Sums of squares for a spin-½ chain with XXX, XZ and ZX terms

Each site n ∈ ℤ has a spin ½, with Pauli matrices Xₙ, Yₙ, Zₙ, and

H = Σₙ [XₙXₙ₊₁Xₙ₊₂ + XₙZₙ₊₁ + ZₙXₙ₊₁].

Bound the ground-state energy per site, e, by writing H as a constant plus squares.

Bounds are rounded outwards (lower ones down, upper ones up), but values after ≈ are rounded to the nearest. Gaps come from the printed numbers.

Term by term, e ≥ −3. Anticommuting terms do better, with a term shared among its translates where that helps: (0.5X₁Z₂ + 0.5X₂Z₃)² = 0.5 and (X₁X₂X₃ + 0.5Z₁X₂ + 0.5Z₂X₃)² = 1.5, so e ≥ −√0.5 − √1.5 ≥ −1.932.

A square A†A has a nonnegative mean, and a Pauli string's lies in [−1, 1]. Write ≃ for equality once summed over translates.
A = 5 + 3Z₁X₂ + 3Z₂X₃ + 3X₁X₂X₃ has A†A = 52 + 30Z₁X₂ + 30Z₂X₃ + 30X₁X₂X₃ ≃ 52 + 60Z₁X₂ + 30X₁X₂X₃.
B = 5 + 3X₁Z₂ + 3X₂Z₃ + 3X₂X₃X₄ has B†B = 52 + 30X₁Z₂ + 30X₂Z₃ + 30X₂X₃X₄ ≃ 52 + 60X₁Z₂ + 30X₁X₂X₃.
The summand of H is then ≃ (1/60) A†A + (1/60) B†B − 26/15, so e ≥ −26/15 ≈ −1.7333.

A better choice:
C = 12 + 7X₁Z₂ + 7X₂Z₃ + 4X₁X₂X₃ + 4X₂X₃X₄ has C†C = 274 + 168X₁Z₂ + 168X₂Z₃ + 32X₁X₄ + 96X₁X₂X₃ + 96X₂X₃X₄ ≃ 274 + 336X₁Z₂ + 32X₁X₄ + 192X₁X₂X₃.
D = 6 − iX₁Y₂ − iX₂Y₃ + 3Z₃X₄ + 3Z₄X₅ + iY₁X₃ + 3X₂X₃X₄ + X₃X₄X₅ has D†D = 67 + 42Z₃X₄ + 36Z₄X₅ + 6X₂X₅ + 30X₂X₃X₄ + 12X₃X₄X₅ − 6Y₁Y₃X₄ + 6X₁Z₂X₃X₄ + 2X₂Z₃X₄X₅ ≃ 67 + 78Z₁X₂ + 6X₁X₄ + 42X₁X₂X₃ − 6Y₁Y₃X₄ + 8X₁Z₂X₃X₄.
E = 5 − 5iX₁Y₂ + iX₂Y₃ − 2iY₂Z₃ + 2Z₃X₄ − 5iY₁X₃ + 10X₁X₂X₃ − 3X₂X₃X₄ has E†E = 193 + 100Z₁X₂ + 104Z₂X₃ + 26Z₃X₄ − 60X₁X₄ + 100X₁X₂X₃ − 26X₂X₃X₄ + 20Y₁Y₃X₄ − 30X₁Z₂X₃X₄ ≃ 193 + 230Z₁X₂ − 60X₁X₄ + 74X₁X₂X₃ + 20Y₁Y₃X₄ − 30X₁Z₂X₃X₄.
F = 1 + Z₃X₄ + Z₄X₅ + iY₁X₃ − X₁X₂X₃ + X₂X₃X₄ has F†F = 6 + 2Z₁X₂ + 2Z₃X₄ + 2Z₄X₅ − 2X₁X₄ − 2X₁X₂X₃ + 2X₂X₃X₄ − 2Y₁Y₃X₄ − 2X₁X₂X₃Z₄X₅ ≃ 6 + 6Z₁X₂ − 2X₁X₄ − 2Y₁Y₃X₄ − 2X₁X₂X₃Z₄X₅.
The summand of H is then ≃ 0.00298 C†C + 0.0065 D†D + 0.0021 E†E + 0.002 F†F − 1.66932 − 0.00128 X₁Z₂ − 0.002 Z₁X₂ − 0.00436 X₁X₄ − 0.00056 X₁X₂X₃ + 0.001 Y₁Y₃X₄ + 0.011 X₁Z₂X₃X₄ + 0.004 X₁X₂X₃Z₄X₅, so e ≥ −1.69352, after subtracting the sizes of the leftover strings.

Matrix-product states of bond dimension χ give e ≤ −1.5557 (χ = 2) and −1.5588 (χ = 4 to 32). From its unrounded means, the best has ⟨C†C⟩ = 20.5, ⟨D†D⟩ = 5.5, ⟨E†E⟩ = 7.3 and ⟨F†F⟩ = 0.99. With their weights these contribute 0.061 + 0.036 + 0.015 + 0.002 = 0.114 to its excess of about 0.135 over −1.69352, and the leftover strings the rest. The best product state found has −1.5174, which puts the correlation energy at about 0.0414. Gaps to −1.5588 below are fractions of that.

A semidefinite program finds the best squares built from all strings, of limited length, in a window of sites, with leftover terms of H bounded by their size:

most factors | most sites spanned | window | strings | e ≥ | gap | time
1 | 1 | 4 | 13 | −3 | 35× | 0.01 s
1 | 1 | 12 | 37 | −3 | 35× | 0.02 s
2 | 2 | 4 | 40 | −1.625 | 160% | 0.02 s
2 | 2 | 10 | 112 | −1.581 | 54% | 0.3 s
2 | 3 | 6 | 100 | −1.571 | 29% | 0.2 s
3 | 3 | 4 | 112 | −1.625 | 160% | 0.1 s
3 | 3 | 6 | 208 | −1.5680 | 22% | 2 s
2 | 3 | 10 | 184 | −1.5634 | 11% | 2 s

So −1.5634 ≤ e ≤ −1.5588. The lower bound comes from the row (2, 3, 10), by a separate certificate that is not printed. The row (2, 3, 6) falls from −1.571 to −1.576 when the squares may not use Xₙ anywhere, −1.574 without XₙXₙ₊₁, −1.573 without Yₙ, −1.573 without YₙXₙ₊₁, −1.573 without XₙYₙ₊₁, −1.572 without XₙZₙ₊₁, −1.572 without ZₙXₙ₊₁ and −1.572 without the identity. Other strings, which it uses no more than these, were not tested.

uncertified mean | best row's optimum | trial state
XₙXₙ₊₁Xₙ₊₂ | −0.582 | −0.601
XₙZₙ₊₁ | −0.491 | −0.479
ZₙXₙ₊₁ | −0.491 | −0.479
XₙXₙ₊₃ | 0.676 | 0.714
YₙYₙ₊₂Xₙ₊₃ | 0.054 | 0.045
XₙZₙ₊₁Xₙ₊₂Xₙ₊₃ | −0.334 | −0.363